# Turning a rounded numerical certificate into a proof: 4 electrons in 3 orbitals of S₄ as a straight chain with spacing 1.95 Å

S₄, as a straight chain with spacing 1.95 Å. We keep 4 electrons in 3 localized RHF/6-31G* orbitals, and freeze the other 60. Filled in the mean field: 1 = π(S2–S3), 2 = p(S4). Empty: 3 = p(S1) − p(S2) + p(S3) − p(S4).

H = Σ h_pq E_pq + ½ Σ (pq|rs) (E_pq E_rs − δ_qr E_ps), where E_pq = a†_p↑ a_q↑ + a†_p↓ a_q↓. It is defined by these rounded integrals, in millihartree, with h_pq = h_qp and (pq|rs) = (qp|rs) = (rs|pq). Any others are zero.
h11 = −1302, h22 = −1193, h33 = −1012, h12 = −80, h13 = −79, h23 = −5
(11|11) = 375, (11|22) = 216, (11|33) = 301, (22|22) = 377, (22|33) = 240, (33|33) = 281
(12|12) = 24, (13|13) = 77, (23|23) = 66
(11|12) = −5, (11|23) = 61, (22|12) = 26, (22|13) = 34, (22|23) = −76, (33|12) = −1, (33|23) = 25
(12|13) = 40, (12|23) = −10, (13|23) = −14

Proved bounds are rounded outwards, and the gaps between them come from the printed numbers. Means, estimates and other approximate numbers below are rounded one at a time, so a list of them can miss its exact total in the last digit, and one that shows as zero may just be small.

Let E be the lowest energy of 4 electrons with total spin 0. A numerical solver can find a sum of squares that nearly equals H − L, but its output is inexact, so it proves nothing as it stands. The aim is to repair it while giving up as little of L as possible. We keep very few digits here, so that the cost of each step shows.

## A trial state

H is small enough to diagonalize numerically, so we use the ground state and its energy to choose a short trial state, allowing up to nine configurations and 30 determinants in all. For an upper bound, mix these configurations, where |↑↓2⟩ means a†_1↑ a†_2↓ a†_3↑ a†_3↓ acting on the vacuum, and so on:
φ1 = |220⟩
φ2 = |022⟩
φ3 = |202⟩
φ4 = |↑↓2⟩ − |↓↑2⟩
φ5 = |2↑↓⟩ − |2↓↑⟩
The determinant |220⟩ has the energy −2·1302 − 2·1193 + 375 + 377 + 4·216 − 2·24 = −3422. By the Slater–Condon rules, the lower triangle of ⟨φi|H + 3422|φj⟩ is
φ1: 0
φ2: 77, 498
φ3: 66, 24, 500
φ4: 28, −84, −146, 726
φ5: 2, −80, 204, 50, 454
Take ψ = 50 φ1 − 7 φ2 − 8 φ3 − 4 φ4 + 2 φ5. Then ⟨ψ|H + 3422|ψ⟩ = −64114 and ⟨ψ|ψ⟩ = 2653, so E ≤ −3422 − 64114/2653 ≤ −3446.1.

## The solver's answer

Let e_pqrs = E_pq E_rs − δ_qr E_ps, n_p = E_pp and T_pq = E_pq + E_qp, with numbers in place of subscripts, as in e1123, let N count the electrons, and let S² be the square of their total spin. P_pp = a_p↓ a_p↑ and P_pq = a_q↓ a_p↑ + a_p↓ a_q↑ remove singlet pairs. R_pq = (√2 a_q↑ a_p↑, a_q↓ a_p↑ + a_q↑ a_p↓, √2 a_q↓ a_p↓) removes a triplet pair. S_pq = ½ a_p† σ a_q, with σ the Pauli matrices, is a spin vector. Products of vectors are summed over their components. We give the solver a small penalty, refined over three runs, that favours using fewer operators. The solver says that H − L ≈ Σ G_XY X†Y + Z, with L = −3446.6, where
Z = (N − 4)(−614 + 194 n1 − 8 n2 + 162 n3 + 18 T12 + 20 T13 + 35 T23) + 33 S²
vanishes on the states in question. G should be positive semidefinite, which would make the first part a sum of squares. It has these blocks, shown by their lower triangles.

Block 1:
P11†: 35
P22†: 33, 445
P33†: 17, 66, 15
P12†: −21, 4, −11, 52
P13†: −9, −18, −7, 19, 8
P23†: 41, −104, 0, −4, 4, 118

Block 2:
R13†: 16
R23†: 11, 7

Block 3:
n1: 2
E12: −2, 2
E13: −16, 18, 145
E21: 2, −2, −20, 3
n2: −1, 2, 13, −2, 1
E23: −1, 1, 8, −1, 1, 0
E31: −2, 2, 20, −3, 2, 1, 3
E32: 1, −1, −11, 1, −1, −1, −1, 1
n3: 0, 0, 3, 0, 0, 0, 0, 0, 0

Block 4:
S11: 1
S12: 1, 2
S13: −11, −14, 123
S21: 2, 3, −24, 5
S22: −1, −2, 16, −3, 2
S23: −6, −8, 71, −14, 9, 41
S31: 1, 2, −14, 3, −2, −8, 2
S32: 0, 0, −1, 0, 0, −1, 0, 0
S33: −2, −3, 25, −5, 3, 14, −3, 0, 5

## What is wrong with it

First, the identity isn't exact. To find the error ε = H − L − Z − Σ G X†Y, put everything in normal order, using
P_pr†P_qs = e_pqrs + e_psrq, halved for each P with two equal indices
R_pr†R_qs = e_pqrs − e_psrq
E_qp†E_rs = e_pqrs + δ_qr E_ps
S_qp†S_rs = ¾ δ_qr E_ps − ¼ e_pqrs − ½ e_psrq
The adjoints of P and R give the same two-electron terms, along with one-electron terms and constants from their commutators. An operator and its adjoint have the same mean in a real state, so we count them together. For example, here are a few coefficients in H, less those in Z and in each block that has them:
e1122: 216 − 169.5 − 52 + 2 + 3 = −0.5
e1331: 77 + 33 − 8 + 16 − 148 + 29.25 = −0.75
e2222: 188.5 + 32.75 − 222.5 − 1 + 1.5 = −0.75
e2233: 240 − 137.5 − 118 − 7 + 22 = −0.5
e2332: 66 + 33 − 118 + 7 − 1 + 13.25 = 0.25
Altogether,
ε = 1.6 − 1.75 E11 + E12 − 2 E13 + 1.25 E22 − 0.5 E23 + 1.5 E33 − 0.5 e1111 + 0.5 e1112 − e1113 − 0.5 e1122 − e1133 − 0.5 e1212 + e1213 + 0.75 e1221 + 0.5 e1222 − e1223 + 0.5 e1231 − e1233 − e1313 − e1322 + 0.5 e1323 − 0.75 e1331 − 0.5 e1332 + e1333 − 0.75 e2222 − 0.5 e2223 − 0.5 e2233 + 0.5 e2323 + 0.25 e2332 + e2333 − 0.5 e3333

Second, an optimal G has eigenvalues at zero, and rounding pushes some of them below it. The blocks' lowest eigenvalues, rounded down and checked exactly, are −0.35, −0.39, −1.46 and −0.83.

## The crudest repair

The mean of each E is at most 2 in size, and that of each e at most 4. Adding up the sizes of the coefficients gives ε ≥ 1.6 − 2·8 − 4·17.5 = −84.4. A block whose lowest eigenvalue is −η is at least −η Σ X†X, and each X†X is at most its largest eigenvalue:
block 1: Σ X†X ≤ 1 + 1 + 1 + 2 + 2 + 2 = 9
block 2: Σ X†X ≤ 6 + 6 = 12
block 3: Σ X†X ≤ 4 + 2 + 2 + 2 + 4 + 2 + 2 + 2 + 4 = 24
block 4: Σ X†X ≤ 0.75 + 1.5 + 1.5 + 1.5 + 0.75 + 1.5 + 1.5 + 1.5 + 0.75 = 11.25
So E ≥ −3446.6 − 84.4 − 9·0.35 − 12·0.39 − 24·1.46 − 11.25·0.83 = −3583.2075.

## Using the number of pairs

That allows every term of ε to be as bad as the limits of 2 and 4 permit, all at once, although its mean in ψ is only about −5.1. A better way is to treat ε like a Hamiltonian. For a fixed number of particles it is a constant plus a sum over pairs, with its one-particle part shared among each particle's partners. So it is at least that constant, plus the number of singlet pairs times the lowest singlet eigenvalue of that two-particle matrix, and the same for triplets. Here the electrons form 3 singlet and 3 triplet pairs, and the 2 holes 1 and 0. With the eigenvalues rounded down,
by electrons, ε ≥ 1.6 − 3·3.57 − 3·1.57 = −13.82
by holes, ε ≥ −8.4 + 0.48 = −7.92

The same method applies to the sum of the terms −η Σ X†X, whose mean in ψ is about −20.4. By electrons, it is at least −7.83 − 3·5.06 + 3·0.26 = −22.23. By holes, it is at least −17.52 − 3.19 = −20.71. So E ≥ −3446.6 − 7.92 − 20.71 = −3475.23.

## Letting the pair blocks absorb the errors

An error only matters in the directions where G is nearly zero. Elsewhere G can absorb it for nothing. The blocks of P and R are themselves a two-particle matrix for electrons, and those of their adjoints are one for holes. So add ε, and the terms −η Σ X†X of all the other blocks, to one of these before taking its lowest eigenvalues.
With blocks 1 and 2, by holes, the sum is at least −25.92 − 0.48 = −26.4.
So E ≥ −3446.6 − 26.4 = −3473.

## Raising only the cheap diagonal entries

Adding η to every diagonal entry of a block costs η times the mean of Σ X†X. It may be cheaper to raise only the entries that its negative directions need, and among those to prefer an X†X with a small mean in ψ.
In block 3 the means are about 3.89, 0.06, 0.05, 0.08, 3.86, 0.07, 1.89, 1.89 and 0.22. Adding 0.1 for n1, 4.3 for E12, 9.1 for E13, 1.1 for E21, 0.8 for n2, 2.6 for E23, 0.4 for E31, 0.7 for E32 and 2.2 for n3 makes it positive.
In block 4 the means are about 0.01, 0.03, 0.04, 0.04, 0.01, 0.05, 1.42, 1.41 and 0.00. Adding 1 for S11, 0.6 for S21, 1.2 for S22, 1.1 for S23, 0.3 for S32 and 1 for S33 makes it positive.
With these in place of the terms in η, the sum by holes is at least −20.8 − 14.69 = −35.49. So E ≥ −3446.6 − 35.49 = −3482.09.

## Writing out the squares instead

Another way to make a block positive is to write it as explicit squares. Complete the square on its largest diagonal entry, round the coefficients, and repeat until only rounding errors are left. Squares are positive however they are rounded, and what is left of the block joins ε.
block 3: 145|E13 − 0.11 n1 + 0.12 E12 − 0.14 E21 + 0.09 n2 + 0.06 E23 + 0.14 E31 − 0.08 E32 + 0.02 n3|²
block 4: 123|S13 − 0.09 S11 − 0.11 S12 − 0.2 S21 + 0.13 S22 + 0.58 S23 − 0.11 S31 − 0.01 S32 + 0.2 S33|²
With no terms in η, the sum by holes is then at least −4.4 − 0.56 = −4.96. So E ≥ −3446.6 − 4.96 = −3451.56.

## What each repair costs

| repair | loss from L, in millihartree |
| --- | --- |
| adding up the sizes | 137 |
| counting pairs | 28.6 |
| absorbing the errors | 26.4 |
| raising only the cheap entries | 35.5 |
| writing out the squares | 4.96 |

## Result

So, rounding outwards, −3451.6 ≤ E ≤ −3446.1 is proved for this Hamiltonian. The window is 5.5 millihartree wide. Diagonalizing in floating point gives E ≈ −3446.6, which isn't part of the proof.

# The same method for one S–S π bond and one lone pair of S₄ as a straight chain with spacing 3.05 Å

S₄, as a straight chain with spacing 3.05 Å. We keep 4 electrons in 3 localized RHF/6-31G* orbitals, and freeze the other 60. Filled in the mean field: 1 = π(S2–S3), 2 = p(S4). Empty: 3 = π*(S2–S3).

H = Σ h_pq E_pq + ½ Σ (pq|rs) (E_pq E_rs − δ_qr E_ps), where E_pq = a†_p↑ a_q↑ + a†_p↓ a_q↓. It is defined by these rounded integrals, in millihartree, with h_pq = h_qp and (pq|rs) = (qp|rs) = (rs|pq). Any others are zero.
h11 = −932, h22 = −1098, h33 = −913, h12 = −16, h13 = 76, h23 = −16
(11|11) = 308, (11|22) = 126, (11|33) = 311, (22|22) = 459, (22|33) = 132, (33|33) = 315
(12|12) = 2, (13|13) = 147, (23|23) = 8
(11|12) = −1, (11|23) = −21, (22|12) = 4, (22|13) = −38, (22|23) = 41, (33|12) = −1, (33|23) = −21
(12|13) = −17, (13|23) = −5

Let E be the lowest energy of 4 electrons with total spin 0.

## A trial state

H is small enough to diagonalize numerically, so we use the ground state and its energy to choose a short trial state, allowing up to nine configurations and 30 determinants in all. For an upper bound, mix these configurations, where |2↑↓⟩ means a†_1↑ a†_1↓ a†_2↑ a†_3↓ acting on the vacuum, and so on:
φ1 = |220⟩
φ2 = |022⟩
φ3 = |2↑↓⟩ − |2↓↑⟩
φ4 = |↑↓2⟩ − |↓↑2⟩
The determinant |220⟩ has the energy −2·932 − 2·1098 + 308 + 459 + 4·126 − 2·2 = −2793. By the Slater–Condon rules, the lower triangle of ⟨φi|H + 2793|φj⟩ is
φ1: 0
φ2: 147, 57
φ3: 0, 34, 182
φ4: 10, −18, −76, 222
Take ψ = 20 φ1 − 17 φ2 + φ3 − φ4. Then ⟨ψ|H + 2793|ψ⟩ = −85099 and ⟨ψ|ψ⟩ = 693, so E ≤ −2793 − 85099/693 ≤ −2915.7.

## The solver's answer

The solver says that H − L ≈ Σ G_XY X†Y + Z, with L = −2915.9, where
Z = (N − 4)(−657 + 120 n1 + 68 n2 + 125 n3 + 6 T12 − 19 T13 − 7 T23)
vanishes on the states in question. G should be positive semidefinite, which would make the first part a sum of squares. It has these blocks, shown by their lower triangles.

Block 1:
P22†: 259
P33†: 6, 0
P12†: −8, −1, 1
P13†: −2, 0, 0, 0
P23†: 33, 1, −1, 0, 4

Block 2:
R12†: 2
R13†: 1, 1

Block 3:
n1: 33
E12: −4, 1
E13: 10, −6, 88
E21: −2, 1, −12, 2
n2: −33, 4, −10, 2, 32
E23: −11, 1, 0, 0, 11, 4
E31: 9, −5, 73, −10, −8, 0, 60
E32: −4, 1, −5, 1, 4, 1, −4, 1
n3: 33, −4, 10, −2, −32, −11, 9, −4, 32

Block 4:
S13: 1
S23: 1, 1
S31: −1, −1, 1

## What is wrong with it

First, the identity isn't exact.
For example, here are a few coefficients in H, less those in Z and in each block that has them:
e1122: 126 − 188 − 1 − 2 + 66 = 1
e1233: −2 − 12 + 12 + 1 = −1
e1323: −10 + 2 + 10 − 1.5 = 0.5
e1331: 147 + 1 − 148 + 0.5 = 0.5
e2233: 132 − 193 − 4 + 64 + 0.5 = −0.5
Altogether,
ε = 0.9 − 0.75 E11 − 2 E13 − E22 − 2 E23 + 0.5 E33 + e1111 − 2 e1112 + e1122 − e1233 − 0.5 e1313 + 0.5 e1323 + 0.5 e1331 − 1.5 e1332 − 0.5 e2233 − 0.75 e2332 + 0.5 e3333

Second, an optimal G has eigenvalues at zero, and rounding pushes some of them below it. The blocks' lowest eigenvalues, rounded down and checked exactly, are −0.73, 0.38, −0.99 and 0.

## The crudest repair

Adding up the sizes of the coefficients gives ε ≥ 0.9 − 2·6.25 − 4·9.75 = −50.6. A block whose lowest eigenvalue is −η is at least −η Σ X†X, and each X†X is at most its largest eigenvalue:
block 1: Σ X†X ≤ 1 + 1 + 2 + 2 + 2 = 8
block 3: Σ X†X ≤ 4 + 2 + 2 + 2 + 4 + 2 + 2 + 2 + 4 = 24
So E ≥ −2915.9 − 50.6 − 8·0.73 − 24·0.99 = −2996.1.

## Using the number of pairs

That allows every term of ε to be as bad as the limits of 2 and 4 permit, all at once, although its mean in ψ is only about 2.5. A better way is to treat ε like a Hamiltonian. Here the electrons form 3 singlet and 3 triplet pairs, and the 2 holes 1 and 0. With the eigenvalues rounded down,
by electrons, ε ≥ 0.9 − 3·2.4 − 3·0.82 = −8.76
by holes, ε ≥ 3.9 − 5.26 = −1.36

The same method applies to the sum of the terms −η Σ X†X, whose mean in ψ is about −12.3. By electrons, it is at least −5.84 − 3·4.21 + 3·1.21 = −14.84. By holes, it is at least −11.88 − 1.46 = −13.34. So E ≥ −2915.9 − 1.36 − 13.34 = −2930.6.

## Letting the pair blocks absorb the errors

The blocks of P and R are themselves a two-particle matrix for electrons, and those of their adjoints are one for holes. So add ε, and the terms −η Σ X†X of all the other blocks, to one of these before taking its lowest eigenvalues.
With blocks 1 and 2, by holes, the sum is at least −7.98 − 5.32 = −13.3.
So E ≥ −2915.9 − 13.3 = −2929.2.

## Raising only the cheap diagonal entries

In block 3 the means are about 2.32, 0.84, 0.84, 0.01, 3.98, 0.01, 1.16, 1.16 and 1.68. Adding 1.2 for n1, 0.2 for E12, 0.3 for E21, 0.6 for n2, 1.2 for E23, 2.5 for E31, 0.1 for E32 and 0.1 for n3 makes it positive.
With these in place of the terms in η, the sum by holes is at least −3.7 − 8.2 = −11.9. So E ≥ −2915.9 − 11.9 = −2927.8.

## Writing out the squares instead

block 3: 88|E13 + 0.11 n1 − 0.07 E12 − 0.14 E21 − 0.11 n2 + 0.83 E31 − 0.06 E32 + 0.11 n3|² + 31.9|n1 + n3 − 0.1 E12 − 0.02 E21 − n2 − 0.34 E23 + 0.03 E31 − 0.11 E32|²
With no terms in η, the sum by holes is then at least 4.0408 − 7.91 = −3.8692. So E ≥ −2915.9 − 3.8692 = −2919.7692.

## What each repair costs

| repair | loss from L, in millihartree |
| --- | --- |
| adding up the sizes | 80.2 |
| counting pairs | 14.7 |
| absorbing the errors | 13.3 |
| raising only the cheap entries | 11.9 |
| writing out the squares | 3.87 |

## Result

So, rounding outwards, −2919.8 ≤ E ≤ −2915.7 is proved for this Hamiltonian. The window is 4.1 millihartree wide. Diagonalizing in floating point gives E ≈ −2915.9, which isn't part of the proof.

# The same method for 4 electrons in 4 orbitals of triplet para-benzyne

Triplet para-benzyne (C₆H₄, SMILES [c]1cc[c]cc1, with its heavy atoms numbered from the left). Bond lengths in Å: C1–C2, C1–C6 1.37; C5–C6 1.40. We keep 4 electrons in 4 delocalized ROHF/6-31G orbitals of the triplet, named by their main parts, and freeze the other 36. Filled in the mean field: 1 = π(C1–C6–C5). Half filled: 2 = sp(C1) − sp(C4), 3 = sp(C1) + sp(C4). Empty: 4 = π*(C2–C1–C6). Only the repulsion integrals that round to at least 20 millihartree in size are kept, and the mean field of the others is included in h.

H = Σ h_pq E_pq + ½ Σ (pq|rs) (E_pq E_rs − δ_qr E_ps), where E_pq = a†_p↑ a_q↑ + a†_p↓ a_q↓. It is defined by these rounded integrals, in millihartree, with h_pq = h_qp and (pq|rs) = (qp|rs) = (rs|pq). Any others are zero.
h11 = −1332, h22 = −1169, h33 = −1121, h44 = −969, h14 = 37, h23 = −96
(11|11) = 390, (11|22) = 269, (11|33) = 268, (11|44) = 349, (22|22) = 398, (22|33) = 383, (22|44) = 321, (33|33) = 370, (33|44) = 315, (44|44) = 442
(14|14) = 69, (23|23) = 213
(11|14) = 33, (11|23) = 48, (22|14) = −38, (33|14) = −33, (44|14) = −40, (44|23) = 111
(14|23) = −43

Let E be the lowest energy of 4 electrons with total spin 0.

## A trial state

H is small enough to diagonalize numerically, so we use the ground state and its energy to choose a short trial state, allowing up to nine configurations and 30 determinants in all. For an upper bound, mix these configurations, where |2200⟩ means a†_1↑ a†_1↓ a†_2↑ a†_2↓ acting on the vacuum, and so on:
φ1 = |2200⟩
φ2 = |2020⟩
φ3 = |0202⟩
φ4 = |0022⟩
The determinant |2200⟩ has the energy −2·1332 − 2·1169 + 390 + 398 + 4·269 = −3138. By the Slater–Condon rules, the lower triangle of ⟨φi|H + 3138|φj⟩ is
φ1: 0
φ2: 213, 64
φ3: 69, 0, 986
φ4: 0, 69, 213, 1030
Take ψ = 50 φ1 − 43 φ2 − 3 φ3 + 3 φ4. Then ⟨ψ|H + 3138|ψ⟩ = −821756 and ⟨ψ|ψ⟩ = 4367, so E ≤ −3138 − 821756/4367 ≤ −3326.1.

## The solver's answer

The solver says that H − L ≈ Σ G_XY X†Y + Z, with L = −3326.8, where
Z = (N − 4)(−775 + 153 n1 + 170 n2 + 162 n3 + 204 n4 + 25 T23) − 2 S²
vanishes on the states in question. G should be positive semidefinite, which would make the first part a sum of squares. It has these blocks, shown by their lower triangles.

Block 1:
R14: 58

Block 2:
P11†: 30
P44†: 2, 0
P14†: 1, 0, 0

Block 3:
P22†: 4
P33†: 3, 3
P23†: −1, −1, 0

Block 4:
R13†: 2

Block 5:
R14†: 30

Block 6:
n1: 26
E14: 35, 231
n2: −26, −35, 26
E23: 13, −40, −14, 121
E32: 10, −40, −11, 105, 90
n3: −25, −31, 25, −14, −11, 24
E41: 3, 17, −3, −3, −3, −2, 1
n4: 26, 14, −27, 46, 39, −26, 1, 37

Block 7:
S11: 1
S14: 7, 295
S22: 0, 0, 0
S23: 0, 0, 0, 0
S32: 0, 0, 0, 0, 0
S33: 0, 0, 1, −1, 1, 6
S41: −1, −21, 0, 0, 0, 0, 2
S44: 4, 79, 2, 0, 0, 2, −6, 29

Block 8:
S12: 6
S13: 1, 0

## What is wrong with it

First, the identity isn't exact.
For example, here are a few coefficients in H, less those in Z and in each block that has them:
e1144: 349 − 358 − 58 − 30 − 52 + 150.5 = 1.5
e1414: 69 − 2 − 34 − 31.5 = 1.5
e1441: 69 − 2 + 58 + 30 − 232 + 78.25 = 1.25
e2332: 213 − 2 − 211 + 1 = 1
e3333: 185 − 163.5 − 1.5 − 24 + 4.5 = 0.5
Altogether,
ε = −2.2 + 0.25 E11 + 2.5 E14 + E22 + E23 + E33 − 1.5 E44 + 0.25 e1111 − 3 e1114 + e1123 + 1.5 e1144 − 0.5 e1221 + 0.5 e1231 + 1.5 e1414 + 1.25 e1441 − 0.5 e1444 − 0.5 e2222 + 2 e2223 + 0.5 e2233 + e2244 + e2332 + 2 e2333 + 2 e2344 + 0.5 e3333 + e3344 + 0.25 e4444

Second, an optimal G has eigenvalues at zero, and rounding pushes some of them below it. The blocks' lowest eigenvalues, rounded down and checked exactly, are 58, −0.17, −0.31, 2, 30, −0.75, −0.74 and −0.17.

## The crudest repair

Adding up the sizes of the coefficients gives ε ≥ −2.2 − 2·7.25 − 4·20.75 = −99.7. A block whose lowest eigenvalue is −η is at least −η Σ X†X, and each X†X is at most its largest eigenvalue:
block 2: Σ X†X ≤ 1 + 1 + 2 = 4
block 3: Σ X†X ≤ 1 + 1 + 2 = 4
block 6: Σ X†X ≤ 4 + 2 + 4 + 2 + 2 + 4 + 2 + 4 = 24
block 7: Σ X†X ≤ 0.75 + 1.5 + 0.75 + 1.5 + 1.5 + 0.75 + 1.5 + 0.75 = 9
block 8: Σ X†X ≤ 1.5 + 1.5 = 3
So E ≥ −3326.8 − 99.7 − 4·0.17 − 4·0.31 − 24·0.75 − 9·0.74 − 3·0.17 = −3453.59.

## Using the number of pairs

That allows every term of ε to be as bad as the limits of 2 and 4 permit, all at once, although its mean in ψ is only about 1.0. A better way is to treat ε like a Hamiltonian. Here the electrons form 3 singlet and 3 triplet pairs, and the 4 holes 3 and 3. With the eigenvalues rounded down,
by electrons, ε ≥ −2.2 − 3·1.83 − 3·0.56 = −9.37
by holes, ε ≥ 12.8 − 3·3.97 − 3·3.45 = −9.46

The same method applies to the sum of the terms −η Σ X†X, whose mean in ψ is about −11.7. By electrons, it is at least −1.92 − 3·2.43 − 3·1.47 = −13.62. By holes, it is at least −12 − 3·0.75 + 3·0.21 = −13.62. So E ≥ −3326.8 − 9.37 − 13.62 = −3349.79.

## Letting the pair blocks absorb the errors

The blocks of P and R are themselves a two-particle matrix for electrons, and those of their adjoints are one for holes. So add ε, and the terms −η Σ X†X of all the other blocks, to one of these before taking its lowest eigenvalues.
With block 1, by electrons, the sum is at least −4.12 − 3·3.91 − 3·2.02 = −21.91.
With blocks 2, 3, 4 and 5, by holes, the sum is at least 0.8 − 3·3.19 − 3·2.24 = −15.49.
So E ≥ −3326.8 − 15.49 = −3342.29.
We try the remaining repairs only by holes.

## Raising only the cheap diagonal entries

In block 6 the means are about 3.98, 0.01, 2.30, 0.85, 1.15, 1.70, 1.99 and 0.02. Adding 0.1 for n1, 0.3 for n2, 1.6 for E23, 0.2 for E32, 0.8 for n3, 1 for E41 and 1.2 for n4 makes it positive.
In block 7 the means are about 0.00, 0.01, 0.00, 0.64, 0.86, 0.00, 1.49 and 0.00. Adding 0.6 for S11, 1.1 for S22, 0.5 for S23 and 0.4 for S32 makes it positive.
In block 8 the means are about 0.00 and 0.00. Adding 0.2 for S13 makes it positive.
With these in place of the terms in η, the sum by holes is at least 3.2 − 3·3.71 − 3·2.57 = −15.64. So E ≥ −3326.8 − 15.64 = −3342.44.

## Writing out the squares instead

block 6: 231|E14 + 0.15 n1 − 0.15 n2 − 0.17 E23 − 0.17 E32 − 0.13 n3 + 0.07 E41 + 0.06 n4|² + 114|E23 + 0.17 n1 − 0.17 n2 + 0.86 E32 − 0.17 n3 + 0.42 n4|² + 17.5|n1 − n2 − 0.04 E32 − 0.98 n3 + 0.03 E41 + 0.9 n4|² + 1.88|n4 − 0.55 n2 + 0.43 E32 − 0.33 n3 − 0.24 E41|²
block 7: 295|S14 + 0.02 S11 − 0.07 S41 + 0.27 S44|² + 7.49|S44 + 0.32 S11 + 0.27 S22 + 0.27 S33 − 0.06 S41|² + 5.45|S33 − 0.12 S11 + 0.08 S22 − 0.18 S23 + 0.18 S32 + 0.02 S41|²
block 8: 6|S12 + 0.17 S13|²
With no terms in η, the sum by holes is then at least 7.216112 − 3·4 − 3·2.7 = −12.883888. So E ≥ −3326.8 − 12.883888 = −3339.683888.

## What each repair costs

| repair | loss from L, in millihartree |
| --- | --- |
| adding up the sizes | 127 |
| counting pairs | 23.0 |
| absorbing the errors | 15.5 |
| raising only the cheap entries | 15.6 |
| writing out the squares | 12.9 |

## Result

So, rounding outwards, −3339.7 ≤ E ≤ −3326.1 is proved for this Hamiltonian. The window is 13.6 millihartree wide. Diagonalizing in floating point gives E ≈ −3326.4, which isn't part of the proof.